TM gap above band 4 of a square photonic crystal of round rods, with plane group p4mm

Light in the plane of an infinite crystal obeys −∇²E = (2πν)² εE, for the field perpendicular to the plane, where ν is 1 over the vacuum wavelength. The cell is spanned by perpendicular vectors of length 1. With centres in fractional coordinates, ε = 9 in discs of radius 0.1 centred at (1/4, 1/4), (1/4, 3/4), (3/4, 1/4) and (3/4, 3/4); ε = 9 in a disc of radius 0.07 centred at (0, 0); and ε = 1 elsewhere. Bound max ν₄(k) and min ν₅(k) over the Brillouin zone.

Bounds, including that on |k|, are rounded outwards (lower ones down, upper ones up). So are the percentages that bound gap/midgap, which come from the printed bounds on ν.

Wave vectors are listed in the reciprocal basis, so exp(2πi G·r) is periodic for integers G = (h, j), and |G|² = h² + j². The discs fill f = 4×π×0.1² ≈ 0.12566 and π×0.07² ≈ 0.01539 of the cell. So ε has mean 2.128 and Fourier coefficients 8 × Σ f F S, where F = 2J₁(x)/x at x = 2π|G| × radius, and S is the mean of exp(−2πi G·r) over the centres. These are the first few, with each entry calculated from unrounded values:

G | G² | x | F | S | coefficient
(1, 0) | 1 | 0.63, 0.44 | 0.951, 0.976 | 0, 1 | 0.120
(1, 1) | 2 | 0.89, 0.62 | 0.904, 0.952 | 0, 1 | 0.117
(2, 0) | 4 | 1.26, 0.88 | 0.815, 0.906 | −1, 1 | −0.708
(2, 1) | 5 | 1.40, 0.98 | 0.773, 0.884 | 0, 1 | 0.109
(2, 2) | 8 | 1.78, 1.24 | 0.654, 0.819 | 1, 1 | 0.758
(3, 0) | 9 | 1.88, 1.32 | 0.617, 0.798 | 0, 1 | 0.098
(3, 1) | 10 | 1.99, 1.39 | 0.581, 0.777 | 0, 1 | 0.096

Write [g] for a function's matrix in the kept plane waves. Ritz's method, with [ε], gives upper bounds. By Cauchy–Schwarz, multiplication by a positive g is at least the operator that is [1/g]⁻¹ on those waves and 0 on the rest. Apply that to g = c − ε, with a constant c > 9. The omitted waves then decouple and see ε = c. So replacing [ε] by c − [1/g]⁻¹ gives lower bounds, so long as each omitted wave has |k + G|² ≥ cν².

Symmetry and time reversal leave 1/8 of the zone, a triangle with corners Γ = (0, 0), X = (1/2, 0) and M = (1/2, 1/2). There |k| ≤ 0.7072, so c = (least omitted |G| − 0.7072)²/0.83², rounded down, serves up to ν = 0.83. Where a coarse search puts the edges:

waves | next G² | c | ν₄ at Γ | ν₅ at Γ | time
13 | 5 | 3.39 | ≤ 0.682, no lower bound | ≤ 0.738, no lower bound | 4 ms
45 | 16 | 15.7 | [0.612, 0.648] | [0.645, 0.715] | 11 ms
137 | 45 | 52.2 | [0.6376, 0.6422] | [0.6959, 0.7022] | 49 ms
349 | 113 | 142 | [0.64072, 0.64161] | [0.6998, 0.7014] | 0.4 s

With 349 waves, the symmetry points and corners have:

k | vacuum ν² | ν₄ | ν₅
Γ | 0, 1 (×4) | [0.640, 0.642] | [0.699, 0.702]
X | 1/4 (×2), 5/4 (×4) | [0.590, 0.591] | [0.745, 0.747]
M | 1/2 (×4), 5/2 (×8) | [0.462, 0.463] | [0.775, 0.778]

The quadratic form is convex in k. So on a triangle, the top Ritz value in the centre's four lowest states is greatest at a corner, and bounds ν₄ from above. Five triangles give ν₄ ≤ 0.6454:

corners | its ν there
Γ, (1/8, 0), (1/8, 1/8) | 0.6454, 0.6388, 0.6365
(1/8, 0), (1/4, 0), (1/8, 1/8) | 0.6390, 0.6289, 0.6361
(1/8, 1/8), (1/4, 0), (1/4, 1/4) | 0.6352, 0.6339, 0.6102
(1/4, 0), X, (1/4, 1/4) | 0.6332, 0.6033, 0.6146
(1/4, 1/4), X, M | 0.6087, 0.6418, 0.4955

For ν₅, take the lower-bound form, replace it by its tangent in k at the centre, and add a large penalty, of rank four, on its own four lowest states there. The least eigenvalue is then at most ν₅², and concave in k, so it's least at a corner. Five triangles give ν₅ ≥ 0.6928:

corners | its ν there
Γ, (1/8, 0), (1/8, 1/8) | 0.6928, 0.7063, 0.7117
(1/8, 0), (1/4, 0), (1/8, 1/8) | 0.7067, 0.7221, 0.7117
(1/8, 1/8), (1/4, 0), (1/4, 1/4) | 0.7146, 0.7143, 0.7415
(1/4, 0), X, (1/4, 1/4) | 0.7192, 0.7346, 0.7332
(1/4, 1/4), X, M | 0.7415, 0.7130, 0.7616

Now bisect the worst cell repeatedly, each half keeping its parent's bound if that is better.

triangles | max ν₄ ≤ | min ν₅ ≥ | gap/midgap ≥ | time
1 + 1 | 0.7042 | 0.6336 | not proved | 0.1 s
5 + 5 | 0.6454 | 0.6928 | 7.0% | 0.7 s
20 + 20 | 0.6417 | 0.6998 | 8.6% | 2.7 s

So 0.6417 < ν < 0.6998 has no TM mode. Conversely ν₄ ≥ 0.64072 at Γ and ν₅ ≤ 0.7014 there too, which encloses both edges and limits the ratio to 9.1%. Before rounding, the cutoff's uncertainty in those two levels makes up nearly all of the enclosures' combined width. Those two Ritz states hold 92% and 70% of their electric energy where ε = 9.

TE modes fill this gap: band 3 runs from below 0.637 at M to above 0.829 at X.

With 145 waves and other sizes:

radius | max ν₄ | min ν₅
0.085, 0.055 | [0.692, 0.701] | [0.773, 0.787]
0.095, 0.065 | [0.652, 0.660] | [0.718, 0.729]
0.105, 0.075 | [0.619, 0.627] | [0.669, 0.678]
0.115, 0.085 | [0.592, 0.599] | [0.626, 0.634]

Raising ε anywhere lowers every frequency, so 0.66 < ν < 0.669 stays free of TM modes even if each radius errs independently by up to 0.005.